Zero-range trimers of two neutrons in a spin singlet and a ⁶⁰Ca core

Two neutrons in a spin singlet and a ⁶⁰Ca core are at rest in the continuum, with orbital angular momentum L = 0. Units are MeV and fm, with ħ²/2m = 20.74 and 0.35. The n–⁶⁰Ca and n–n pairs have zero-range s-wave forces, which act only while the third particle's wave number q is below Λ = 2. The scattering length is a₁ = −3, −10, −100, ∞, 50, 15 or 6 for the first, with a₂ = −18.7. Enclose the trimers' energies E = −B.

Bounds and ranges are rounded outwards (lower ends down, upper ends up), with λ and each entry of Schur's maximum rounded up. Percentage excesses come from the printed bounds.

Counting levels. Below the dimer threshold, the number of levels under −B equals the number of eigenvalues above 1 of the Skorniakov–Ter-Martirosian kernel K(q, q′) on 0 < q < Λ (Birman–Schwinger). With k = ħ²/2m, a pair ij and its spectator l have kinetic energy κp² + νq², where κ = kᵢ + kⱼ and ν = kₗ + kᵢkⱼ/κ, and d(q) is the pair's inverse scattering amplitude. Passing a particle k from a pair κ to a pair κ′ contributes w/(π sin φ) times the Legendre function Q₀(z) = artanh(1/z), where sin φ = k/√(κκ′) and w counts the exchanges:
n–⁶⁰Ca has κ = 21.09 and ν ≈ 21.08, so d₁(q) = √(0.9997q² + 0.04742B) − 1/a₁;
n–n has κ = 41.48 and ν = 10.72, so d₂(q) = √(0.2584q² + 0.02411B) − 1/a₂;
w = 1 and sin φ ≈ 0.01660 give K₁₁ ≈ 19.18 Q₀[(21.09q² + 21.09q′² + B)/(0.7qq′)]/√(d₁(q) d₁(q′));
w = √2 and sin φ ≈ 0.7012 give K₁₂ ≈ 0.6420 Q₀[(41.48q² + 21.09q′² + B)/(41.48qq′)]/√(d₁(q) d₂(q′)).
K is symmetric, and its other blocks vanish. These decimals are rounded, and everything is calculated from the unrounded κ, ν and sin φ.

Scale invariance. At B = 1/a = 0 and without the cut-off, each block multiplies q^(is − 1/2) by 2w sinh(φs)/[s sin 2φ cosh(πs/2)], with q measured in units of √κ. At s = 0 these form the matrix [1.0002, 2.1983; 2.1983, 0], whose top eigenvalue is at most λ = 2.755. It falls to 1 at s₀ ∈ [1.13171, 1.13172], so when every a is infinite there is an Efimov tower, with energy ratios tending to exp(2π/s₀) ≈ 257.7. Since Q₀ is positive and falls as B grows, Schur's test rules out levels below −B if d(q) ≥ λq√(ν/κ) for all q < Λ. Take a₁ = −100. The worst q is Λ, so B ≤ max of κ(λΛ√(ν/κ) + 1/a)² − νΛ², that is of 554 and 271.

Sharper tests. A trace of K² or K⁴ below 1 also excludes levels. For two-sided bounds, K is interpolated at n Gauss points on each of about 6 panels (more at shallower depths). Analyticity bounds the error in the Hilbert–Schmidt norm by a δ ∝ 3⁻ⁿ, and no eigenvalue moves by more. For the lowest level:
test | B ≥ | B ≤ | its excess over the best lower bound | time
Schur's test | – | 554 | 13079% | <0.01 s
tr K² < 1 | – | 7.67 | 82% | 0.06 s
tr K⁴ < 1 | – | 4.81 | 14% | 0.08 s
n = 7, δ ≈ 0.069 | 2.0 | 5.9 | 40% | 0.1 s
n = 10, δ ≈ 0.0026 | 4.14 | 4.26 | 1.3% | 0.1 s
n = 14, δ ≈ 3.1×10⁻⁵ | 4.2029 | 4.2043 | 0.017% | 0.1 s
n = 19, δ ≈ 1.3×10⁻⁷ | 4.203568 | 4.203583 | 0.00036% | 0.2 s
At that level K's largest eigenvalues in size are about 1.000, −0.624, 0.187, −0.125 and 0.038; all but the 1 are slack in the traces. The leading eigenvector is 62% n–⁶⁰Ca and 38% n–n. As the depth below threshold shrinks, the three highest eigenvalues rise (uncertified; the trace runs over all, unrounded):
depth | first | second | third | tr K²
400 | 0.0427 | 0.00020 | 1.4×10⁻⁶ | 0.002563
40 | 0.3807 | 0.0224 | 0.00174 | 0.2016
4 | 1.013 | 0.1922 | 0.0396 | 1.481
0.4 | 1.475 | 0.4829 | 0.1555 | 3.377
0.04 | 1.703 | 0.7371 | 0.3054 | 4.880
0.0004 | 1.800 | 0.9284 | 0.4834 | 5.972
4×10⁻⁶ | 1.802 | 0.9386 | 0.5014 | 6.056

The spectrum, with n = 19 (14 for the last column) and up to five levels. Depths are measured from the threshold.
a₁ | threshold B | depths of the levels | any other is shallower than
−3 | 0 | [1.428, 1.429] | 8×10⁻⁸
−10 | 0 | [3.275, 3.276] | 8×10⁻⁸
−100 | 0 | [4.203, 4.204] | 8×10⁻⁸
∞ | 0 | [4.314, 4.315]; [0.001773, 0.001774] | 8×10⁻⁸
50 | 0.008436 | [4.533, 4.534]; [0.009030, 0.009031] | 8×10⁻⁷
15 | 0.09373 | [5.005, 5.007]; [0.007918, 0.007919] | 9×10⁻⁶
6 | 0.5858 | [5.840, 5.841] | 6×10⁻⁵
At a₁ = −3, −10 and −100 the trimer is Borromean, as no pair binds.